Supersymmetric fermions on a graph of seven sites and 13 bonds

Spinless fermions may not occupy both ends of a bond, and the bonds are 1–2, 1–3, 1–4, 2–3, 2–4, 2–5, 3–4, 3–5, 3–6, 4–5, 4–6, 4–7, 5–6. Pᵢ projects on the states with all neighbours of i empty, and H = Σᵢ λᵢ²Pᵢ + Σ λᵢλⱼ(Pᵢc†ᵢcⱼPⱼ + h.c.), the second sum over bonds. Find the lowest eigenvalue E₀, and the particle numbers N at which it occurs, for
  (a) λ = (3, 3, 1, 3, 1, 1, 3)
  (b) λ = (3, 1, 2, 3, 1, 3, 3)
  (c) λ = (2, 3, 3, 2, 3, 2, 1)
  (d) λ = (1, 1, 1, 1, 1, 1, 1)

(a) Q = Σ λᵢcᵢPᵢ has Q² = 0 and QQ† + Q†Q = H. So H ≥ 0, and Q pairs every state of positive energy with one of the other parity. Counting configurations by N gives Witten's index 1 − 7 + 8 − 3 = −1, so E₀ = 0. With kets listing the occupied sites, created in ascending order, Q|i⟩ = λᵢ|∅⟩ and
  Q|15⟩ = −|1⟩ + 3|5⟩; Q|16⟩ = −|1⟩ + 3|6⟩; Q|17⟩ = −3|1⟩ + 3|7⟩; Q|26⟩ = −|2⟩ + 3|6⟩; Q|27⟩ = −3|2⟩ + 3|7⟩; Q|37⟩ = −3|3⟩ + |7⟩; Q|57⟩ = −3|5⟩ + |7⟩; Q|67⟩ = −3|6⟩ + |7⟩
  Q|157⟩ = 3|15⟩ − |17⟩ + 3|57⟩; Q|167⟩ = 3|16⟩ − |17⟩ + 3|67⟩; Q|267⟩ = 3|26⟩ − |27⟩ + 3|67⟩
On N = 1 to 3, Q has the ranks 1, 5, 3, whatever the λ, as rescaling each ket by the product of its λᵢ shows. A sector has as many zero-energy states as configurations, minus the ranks of Q into it and out of it. At N = 1 the number of zero-energy states is 7 − 1 − 5 = 1, namely 3|1⟩ + 3|2⟩ + |3⟩ − 10|4⟩ + |5⟩ + |6⟩ + 3|7⟩. On that state Q gives the coefficients 9 + 9 + 1 − 30 + 1 + 1 + 9 on |∅⟩, and Q† gives −3 + 3 on |15⟩, −3 + 3 on |16⟩, −9 + 9 on |17⟩, −3 + 3 on |26⟩, −9 + 9 on |27⟩, −3 + 3 on |37⟩, −3 + 3 on |57⟩, −3 + 3 on |67⟩. All these sums vanish. So E₀ = 0, and it occurs only at N = 1.

(b) Now
  Q|15⟩ = −|1⟩ + 3|5⟩; Q|16⟩ = −3|1⟩ + 3|6⟩; Q|17⟩ = −3|1⟩ + 3|7⟩; Q|26⟩ = −3|2⟩ + |6⟩; Q|27⟩ = −3|2⟩ + |7⟩; Q|37⟩ = −3|3⟩ + 2|7⟩; Q|57⟩ = −3|5⟩ + |7⟩; Q|67⟩ = −3|6⟩ + 3|7⟩
  Q|157⟩ = 3|15⟩ − |17⟩ + 3|57⟩; Q|167⟩ = 3|16⟩ − 3|17⟩ + 3|67⟩; Q|267⟩ = 3|26⟩ − 3|27⟩ + |67⟩
On N = 1 to 3, Q has the ranks 1, 5, 3. At N = 1 the number of zero-energy states is 7 − 1 − 5 = 1, namely 3|1⟩ + |2⟩ + 2|3⟩ − 11|4⟩ + |5⟩ + 3|6⟩ + 3|7⟩. On that state Q gives the coefficients 9 + 1 + 4 − 33 + 1 + 9 + 9 on |∅⟩, and Q† gives −3 + 3 on |15⟩, −9 + 9 on |16⟩, −9 + 9 on |17⟩, −3 + 3 on |26⟩, −3 + 3 on |27⟩, −6 + 6 on |37⟩, −3 + 3 on |57⟩, −9 + 9 on |67⟩. All these sums vanish. So E₀ = 0, and it occurs only at N = 1.

(c) Now
  Q|15⟩ = −3|1⟩ + 2|5⟩; Q|16⟩ = −2|1⟩ + 2|6⟩; Q|17⟩ = −|1⟩ + 2|7⟩; Q|26⟩ = −2|2⟩ + 3|6⟩; Q|27⟩ = −|2⟩ + 3|7⟩; Q|37⟩ = −|3⟩ + 3|7⟩; Q|57⟩ = −|5⟩ + 3|7⟩; Q|67⟩ = −|6⟩ + 2|7⟩
  Q|157⟩ = |15⟩ − 3|17⟩ + 2|57⟩; Q|167⟩ = |16⟩ − 2|17⟩ + 2|67⟩; Q|267⟩ = |26⟩ − 2|27⟩ + 3|67⟩
On N = 1 to 3, Q has the ranks 1, 5, 3. At N = 1 the number of zero-energy states is 7 − 1 − 5 = 1, namely 2|1⟩ + 3|2⟩ + 3|3⟩ − 18|4⟩ + 3|5⟩ + 2|6⟩ + |7⟩. On that state Q gives the coefficients 4 + 9 + 9 − 36 + 9 + 4 + 1 on |∅⟩, and Q† gives −6 + 6 on |15⟩, −4 + 4 on |16⟩, −2 + 2 on |17⟩, −6 + 6 on |26⟩, −3 + 3 on |27⟩, −3 + 3 on |37⟩, −3 + 3 on |57⟩, −2 + 2 on |67⟩. All these sums vanish. So E₀ = 0, and it occurs only at N = 1.

(d) Now
  Q|15⟩ = −|1⟩ + |5⟩; Q|16⟩ = −|1⟩ + |6⟩; Q|17⟩ = −|1⟩ + |7⟩; Q|26⟩ = −|2⟩ + |6⟩; Q|27⟩ = −|2⟩ + |7⟩; Q|37⟩ = −|3⟩ + |7⟩; Q|57⟩ = −|5⟩ + |7⟩; Q|67⟩ = −|6⟩ + |7⟩
  Q|157⟩ = |15⟩ − |17⟩ + |57⟩; Q|167⟩ = |16⟩ − |17⟩ + |67⟩; Q|267⟩ = |26⟩ − |27⟩ + |67⟩
On N = 1 to 3, Q has the ranks 1, 5, 3. At N = 1 the number of zero-energy states is 7 − 1 − 5 = 1, namely |1⟩ + |2⟩ + |3⟩ − 6|4⟩ + |5⟩ + |6⟩ + |7⟩. On that state Q gives the coefficients 1 + 1 + 1 − 6 + 1 + 1 + 1 on |∅⟩, and Q† gives −1 + 1 on |15⟩, −1 + 1 on |16⟩, −1 + 1 on |17⟩, −1 + 1 on |26⟩, −1 + 1 on |27⟩, −1 + 1 on |37⟩, −1 + 1 on |57⟩, −1 + 1 on |67⟩. All these sums vanish. So E₀ = 0, and it occurs only at N = 1.